The anatomy of a DQG certificate for maleimide (C₄H₃NO₂), (8e, 8o)

The model geometry is planar C2v, with these bond lengths in Å: C1–O1, C4–O2 1.20; C1–C2, C3–C4 1.49; C1–N, C4–N 1.38; C2–C3 1.33; C2–H1, C3–H2 1.07; N–H3 1.01. Angles: C4–N–C1 112°, O1–C1–N 126°, H1–C2–C1 122°. H is the Coulomb Hamiltonian of 8 electrons in the 8 natural orbitals of a ¹A₁ CASSCF/6-31G solution, with 21 inner orbitals (10 a₁, 1 a₂, 2 b₁, 8 b₂) kept full. This finite model is defined by its integrals in double precision, and its lower bounds say nothing about the continuum.

Orbitals (C2v labels; main atomic weights; outer means beyond the valence shells):
1 (a₁): σ(C–N, N–H); N 2s 58%, C1/C4 2p 24%
2 (b₂): σ(C–N); N 2p 57%, C1/C4 2p 28%
3 (a₁): σ(N–H3); N 2p 59%, H3 1s 29%
4 (b₁): π on N; N 2p 83%, C1/C4 2p 8%
5 (b₁): partly outer N p
6 (a₁): σ*(N–H3); H3 1s 58%, N 2p 26%
7 (b₂): σ*(C–N); N 2p 36%, C1/C4 2p 30%
8 (a₁): σ*(C–N); C1/C4 2p 31%, N 2s 29%, C1/C4 2s 20%

The determinant Φ with occupations |22220000⟩ lies at −357.2344 hartree. E is H's lowest singlet eigenvalue, in millihartree (mEh) from there, and −E will be called the correlation energy. Which spin and symmetry blocks of the D, Q and G conditions carry the lower bound, and which squares hold its slack?

Energy bounds are rounded outwards (lower ones down, upper ones up). The gaps and percentages that follow come from the printed numbers, except the channels' shares in Φ and Ψ, which are rounded to add up to 100%.

⟨H⟩ is linear in the one- and two-electron density matrices (the moments), so its minimum under conditions that every state obeys is a lower bound, here certified in interval arithmetic. The minimizing moments are called the optimum. With annihilators a, occupations n = a†a and their total N, ⟨B†B⟩ ≥ 0 for any linear combination B of monomials aa (D), a†a† (Q) or a†a (G). For aaa (T1) or a†aa (T2), the three-electron terms cancel in ⟨B†B + BB†⟩ ≥ 0. T2′ is ⟨B†B + CC†⟩ ≥ 0, where C is of type a†aa and B adds single annihilators to it. The moments are spin-invariant, and obey the sum rules ⟨X(N − 8)⟩ = ⟨XS_z⟩ = 0 for X = 1 or a†a. So the 8 electrons form 10 singlet and 18 triplet pairs, as do the 8 holes. The singlet operators are P(p,q) = (a_p↑a_q↓ + a_q↑a_p↓)/√2, P(p,p) = a_p↑a_p↓ and C(p,q) = (a†_p↑a_q↑ + a†_p↓a_q↓)/√2, and the triplets are represented by R(p,q) = a_p↑a_q↑ and M(p,q) = a†_p↑a_q↓. Each condition thus splits into a singlet and a triplet channel, which are matrices with a row for each operator.

Full CI (492 ¹A₁ functions) gives a state Ψ with the leading weights |22220000⟩ 0.959, |21211010⟩ 0.0054, |22020200⟩ 0.0048, |22202000⟩ 0.0047, |12211001⟩ 0.0037, |11220011⟩ 0.0035 and occupations 1.985, 1.979, 1.978, 1.974, 0.025, 0.021, 0.020, 0.018. Ψ proves E ≤ −108.699 and is numerically exact, so a lower bound's gap to that is its own slack. DQG gives E ≥ −121.07 in 0.09 s, a gap of 12.371 mEh, or 11% of the correlation energy.

The multipliers found write H − L = Σ w B†B, with L the bound and w ≥ 0 in mEh, up to the sum rules and the spin average. So in Φ the squares add up to −L = 121.07 mEh. These are the largest, with the leading terms of each normalized B (all such details are uncertified).
block | terms of B that annihilate Φ | its other terms | w | ⟨B†B⟩ in Φ | product
G singlet A₁ | 0.51 C(2,7) − 0.49 C(1,8) − 0.46 C(3,6) + … | −0.13 C(5,4) + 0.11 C(7,2) − 0.10 C(6,3) − 0.08 C(8,1) − 0.04 C(8,3) + … | 1693 | 0.048 | 81.3
G triplet A₁ | 0.55 M(2,7) − 0.47 M(4,5) − 0.46 M(3,6) + … | 0.06 M(5,4) − 0.06 M(7,2) + 0.06 M(6,3) + 0.04 M(8,1) + 0.02 M(8,3) + … | 781 | 0.014 | 10.9
Q singlet A₁ | 0.51 P†(1,1) + 0.50 P†(3,3) + 0.49 P†(2,2) + … | 0.06 P†(6,6) + 0.06 P†(7,7) + 0.05 P†(8,8) + 0.05 P†(5,5) | 373 | 0.012 | 4.48
D singlet A₁ | 0.58 P(7,7) + 0.52 P(6,6) + 0.45 P(5,5) + … | 0.06 P(1,1) + 0.05 P(3,3) + 0.05 P(4,4) + 0.05 P(2,2) + … | 315 | 0.012 | 3.78
That is 83% of the sum.

In Ψ they add up to the gap, and the bound would be exact if every B annihilated Ψ. These are the largest there.
block | terms of B that annihilate Φ | its other terms | w | ⟨B†B⟩ in Ψ | product
G singlet B₁ | 0.54 C(1,5) + 0.49 C(4,8) − 0.45 C(1,4) + … | 0.03 C(8,4) + 0.03 C(5,1) − 0.02 C(6,4) + … | 700 | 0.0014 | 0.980
G singlet B₂ | 0.53 C(1,7) + 0.48 C(1,2) − 0.37 C(8,7) + … | 0.03 C(7,1) − 0.02 C(8,2) + 0.01 C(6,2) + … | 702 | 0.0010 | 0.702
G singlet A₁ | 0.44 C(1,3) − 0.42 C(1,6) − 0.34 C(1,8) + … | −0.19 C(3,3) + 0.11 C(1,1) + 0.08 C(2,2) + … | 667 | 0.0010 | 0.667
G singlet B₂ | 0.60 C(2,8) − 0.45 C(1,7) + 0.34 C(1,2) + … | 0.04 C(8,2) − 0.02 C(7,1) − 0.01 C(7,3) + … | 872 | 0.00065 | 0.567
That is 24% of the sum.

Each channel's share of those two sums, over all its squares before rounding, and the bound without it:
channel | rows | in Φ | in Ψ | E ≥ without it | factor on the gap
D singlet | 36 | 5% | 5% | −124.16 | ×1.25
D triplet | 28 | < 1% | 5% | −121.11 | ×1.00
Q singlet | 36 | 6% | 7% | −124.89 | ×1.31
Q triplet | 28 | < 1% | 7% | −121.14 | ×1.01
G singlet | 64 | 75% | 55% | −784 | ×54.6
G triplet | 64 | 14% | 21% | −132.0 | ×1.88

Without the G singlet, the optimum violates G, for example on orbitals 2 [σ(C–N)], 4 [π on N], 5 [partly outer N p] and 7 [σ*(C–N)]. Take B₁ = a†₅↓a₄↓, B₂ = a†₇↓a₂↓ and B₃ = a†₄↑a₅↑.
rounded mean of | Ψ | optimum
B₁†B₁ = n₄↓(1−n₅↓) = n₄↓ − n₄↓n₅↓ | 0.986 | 0.920
B₂†B₂ = n₂↓(1−n₇↓) = n₂↓ − n₂↓n₇↓ | 0.988 | 0.919
B₃†B₃ = (1−n₄↑)n₅↑ = n₅↑ − n₄↑n₅↑ | 0.012 | 0.080
B₁†B₂ = a†₄↓a₅↓a†₇↓a₂↓ = −a†₄↓a†₇↓a₅↓a₂↓ | −0.008 | 0.000
B₁†B₃ = a†₄↓a₅↓a†₄↑a₅↑ = a†₄↑a†₄↓a₅↓a₅↑ | −0.070 | −0.271
B₂†B₃ = a†₂↓a₇↓a†₄↑a₅↑ = −a†₂↓a†₄↑a₇↓a₅↑ | 0.042 | 0.271
For B = B₁ − B₂ + 3B₃, the last column gives ⟨B†B⟩ = 0.920 + 0.919 + 9×0.080 − 2×0.000 − 6×0.271 − 6×0.271 = −0.693, against 1.426 in Ψ.

Without the G triplet, the optimum violates G, for example on orbitals 2 [σ(C–N)], 4 [π on N] and 6 [σ*(N–H3)]. Take B₁ = a†₄↑a₄↓, B₂ = a†₂↑a₂↓ and B₃ = a†₆↑a₆↓.
rounded mean of | Ψ | optimum
B₁†B₁ = (1−n₄↑)n₄↓ = n₄↓ − n₄↑n₄↓ | 0.0071 | 0.0051
B₂†B₂ = (1−n₂↑)n₂↓ = n₂↓ − n₂↑n₂↓ | 0.0063 | 0.0038
B₃†B₃ = (1−n₆↑)n₆↓ = n₆↓ − n₆↑n₆↓ | 0.0041 | 0.0017
B₁†B₂ = a†₄↓a₄↑a†₂↑a₂↓ = a†₂↑a†₄↓a₄↑a₂↓ | −0.0010 | −0.0029
B₁†B₃ = a†₄↓a₄↑a†₆↑a₆↓ = a†₄↓a†₆↑a₆↓a₄↑ | 0.0006 | 0.0026
B₂†B₃ = a†₂↓a₂↑a†₆↑a₆↓ = a†₂↓a†₆↑a₆↓a₂↑ | 0.0004 | 0.0018
For B = B₁ + B₂ − B₃, the last column gives ⟨B†B⟩ = 0.0051 + 0.0038 + 0.0017 − 2×0.0029 − 2×0.0026 − 2×0.0018 = −0.0040, against 0.0135 in Ψ.

Without the Q singlet, the optimum violates Q, for example on orbitals 3 [σ(N–H3)], 4 [π on N] and 6 [σ*(N–H3)]. Take B₁ = a†₆↑a†₆↓, B₂ = a†₃↑a†₃↓ and B₃ = a†₄↑a†₄↓.
rounded mean of | Ψ | optimum
B₁†B₁ = (1−n₆↑)(1−n₆↓) = 1 − n₆↑ − n₆↓ + n₆↑n₆↓ | 0.9855 | 0.9857
B₂†B₂ = (1−n₃↑)(1−n₃↓) = 1 − n₃↑ − n₃↓ + n₃↑n₃↓ | 0.0055 | 0.0064
B₃†B₃ = (1−n₄↑)(1−n₄↓) = 1 − n₄↑ − n₄↓ + n₄↑n₄↓ | 0.0057 | 0.0060
B₁†B₂ = a₆↓a₆↑a†₃↑a†₃↓ = a†₃↑a†₃↓a₆↓a₆↑ | −0.0701 | −0.0875
B₁†B₃ = a₆↓a₆↑a†₄↑a†₄↓ = a†₄↑a†₄↓a₆↓a₆↑ | −0.0095 | −0.0267
B₂†B₃ = a₃↓a₃↑a†₄↑a†₄↓ = a†₄↑a†₄↓a₃↓a₃↑ | 0.0013 | −0.0051
For B = B₁ + 6B₂ + 4B₃, the last column gives ⟨B†B⟩ = 0.9857 + 36×0.0064 + 16×0.0060 − 12×0.0875 − 8×0.0267 − 48×0.0051 = −0.1963, against 0.4199 in Ψ.

Without the D singlet, the optimum violates D, for example on orbitals 4 [π on N], 5 [partly outer N p] and 6 [σ*(N–H3)]. Take B₁ = a₄↓a₄↑, B₂ = a₆↓a₆↑ and B₃ = a₅↓a₅↑.
rounded mean of | Ψ | optimum
B₁†B₁ = n₄↑n₄↓ | 0.9800 | 0.9807
B₂†B₂ = n₆↑n₆↓ | 0.0062 | 0.0077
B₃†B₃ = n₅↑n₅↓ | 0.0053 | 0.0065
B₁†B₂ = a†₄↑a†₄↓a₆↓a₆↑ | −0.0095 | −0.0205
B₁†B₃ = a†₄↑a†₄↓a₅↓a₅↑ | −0.0699 | −0.0805
B₂†B₃ = a†₆↑a†₆↓a₅↓a₅↑ | 0.0012 | −0.0045
For B = B₁ + 5B₂ + 8B₃, the last column gives ⟨B†B⟩ = 0.9807 + 25×0.0077 + 64×0.0065 − 10×0.0205 − 16×0.0805 − 80×0.0045 = −0.2638, against 0.3568 in Ψ.

Dropping a single symmetry block of G gives these lower bounds, and factors on the gap.
symmetry | rows | singlet | triplet
A₁ | 24 | −784 (×54.6) | −131.2 (×1.82)
A₂ | 8 | −123.87 (×1.23) | −121.12 (×1.00)
B₁ | 16 | −129.2 (×1.66) | −121.38 (×1.03)
B₂ | 16 | −131.9 (×1.88) | −121.77 (×1.06)

Adding three-index channels to DQG, one at a time:
added | rows | E ≥ | gap closed | seconds
T1 doublet | 168 | −112.32 | 71% | 0.2
T1 quartet | 56 | −118.91 | 17% | 0.1
T2′ doublet | 520 | −109.039 | 97% | 1
T2′ quartet | 224 | −113.08 | 65% | 0.2
all four | 968 | −109.039 | 97% | 1.3